A characteristic polynomial for hard-core bosons on a square pyramid

The bonds ⟨ij⟩ are 1–2, 1–4, 1–5, 2–3, 2–5, 3–4, 3–5, 4–5. N bosons, at most one to a site, have H = Σ [V nᵢnⱼ − t(bᵢ†bⱼ + bⱼ†bᵢ)]. Enclose the lowest eigenvalue E₀ for
  (a) N = 2; t = 2; V = 3
  (b) N = 2; t = 2; V = −1
  (c) N = 2; t = 3; V = −2
  (d) N = 2; t = 1; V = 3

Bounds are rounded outwards (lower ones down, upper ones up). Percentages come from the rounded numbers as printed.

(a) No off-diagonal element is positive, so by Perron–Frobenius some ground state is nonnegative and has every symmetry. Up to the site permutations (1 2 3 4) and (1 3), the amplitudes (with their weights) are ψ₁ on 11000 (4), ψ₂ on 10100 (2), ψ₃ on 10001 (4). The weight w counts the configurations that share an amplitude. H is symmetric for the squared norm Σ wψ², and ⟨H⟩ = Σ wψ(Hψ)/Σ wψ². On the amplitudes, H acts as
  (Hψ)₁ = 3ψ₁ − 4ψ₂ − 4ψ₃
  (Hψ)₂ = −8ψ₁ − 4ψ₃
  (Hψ)₃ = −4ψ₁ − 2ψ₂ − ψ₃
The sums of the principal minors, size by size, are 3 − 1 = 2; −32 − 19 − 8 = −59; −120. So q(x) = det(x − H) = x³ − 2x² − 59x + 120.

Expand about a whole number just below the spectrum: q(−8 + u) = u³ − 26u² + 165u − 48. The roots u are real because H is Hermitian, and positive because the signs alternate. With cₖ the coefficient of uᵏ, Σ 1/u = −c₁/c₀ and Σ 1/u² = (c₁² − 2c₀c₂)/c₀², and each sum exceeds the term of the lowest root. Σ 1/u = 55/16 gives E₀ ≥ −7.7091 (Newton's step), and Σ 1/u² = (165² − 2·48·26)/48² gives E₀ ≥ −8 + 48/√24729 ≥ −7.6948. The quotient of the sums is a weighted mean of the roots, so E₀ ≤ −8 + 165·48/24729 ≤ −7.6797. The trial state ψ = (2, 3, 2) has Hψ = (−14, −24, −16) and ⟨H⟩ = (−112 − 144 − 128)/(16 + 18 + 16) = −7.68.

Hence −7.6948 ≤ E₀ ≤ −7.68, a gap of 0.19% of the trial energy's depth below the best unsymmetrized configuration (at 0). Numerically (uncertified) E₀ ≈ −7.6946, so the upper bound has 99% of the slack.

(b) Now
  (Hψ)₁ = −ψ₁ − 4ψ₂ − 4ψ₃
  (Hψ)₂ = −8ψ₁ − 4ψ₃
  (Hψ)₃ = −4ψ₁ − 2ψ₂ − 5ψ₃
The minors add to −1 − 5 = −6; −32 − 11 − 8 = −51; 40. So q(x) = x³ + 6x² − 51x − 40.

Now q(−11 + u) = u³ − 27u² + 180u − 84. Σ 1/u = 15/7 gives E₀ ≥ −10.5334, and Σ 1/u² = (180² − 2·84·27)/84² gives E₀ ≥ −11 + 84/√27864 ≥ −10.4968. Their quotient gives E₀ ≤ −11 + 180·84/27864 ≤ −10.4573. The trial state ψ = (4, 5, 5) has Hψ = (−44, −52, −51) and ⟨H⟩ = (−704 − 520 − 1020)/(64 + 50 + 100) = −1122/107 ≤ −10.4859.

Hence −10.4968 ≤ E₀ ≤ −10.4859, a gap of 0.11% of the trial energy's depth below the best unsymmetrized configuration (at −1). Numerically E₀ ≈ −10.4959, so the upper bound has 92% of the slack.

(c) Now
  (Hψ)₁ = −2ψ₁ − 6ψ₂ − 6ψ₃
  (Hψ)₂ = −12ψ₁ − 6ψ₃
  (Hψ)₃ = −6ψ₁ − 3ψ₂ − 8ψ₃
The minors add to −2 − 8 = −10; −72 − 20 − 18 = −110; 180. So q(x) = x³ + 10x² − 110x − 180.

Now q(−17 + u) = u³ − 41u² + 417u − 333. Σ 1/u = 139/111 gives E₀ ≥ −16.2015, and Σ 1/u² = (417² − 2·333·41)/333² gives E₀ ≥ −17 + 333/√146583 ≥ −16.1303. Their quotient gives E₀ ≤ −17 + 417·333/146583 ≤ −16.0526. The trial state ψ = (5, 6, 6) has Hψ = (−82, −96, −96) and ⟨H⟩ = (−1640 − 1152 − 2304)/(100 + 72 + 144) = −1274/79 ≤ −16.1265.

Hence −16.1303 ≤ E₀ ≤ −16.1265, a gap of 0.027% of the trial energy's depth below the best unsymmetrized configuration (at −2). Numerically E₀ ≈ −16.12832, so the lower bound has 52% of the slack.

(d) Now
  (Hψ)₁ = 3ψ₁ − 2ψ₂ − 2ψ₃
  (Hψ)₂ = −4ψ₁ − 2ψ₃
  (Hψ)₃ = −2ψ₁ − ψ₂ + ψ₃
The minors add to 3 + 1 = 4; −8 − 1 − 2 = −11; −30. So q(x) = x³ − 4x² − 11x + 30 = (x − 5)(x − 2)(x + 3). The lowest root is E₀ = −3.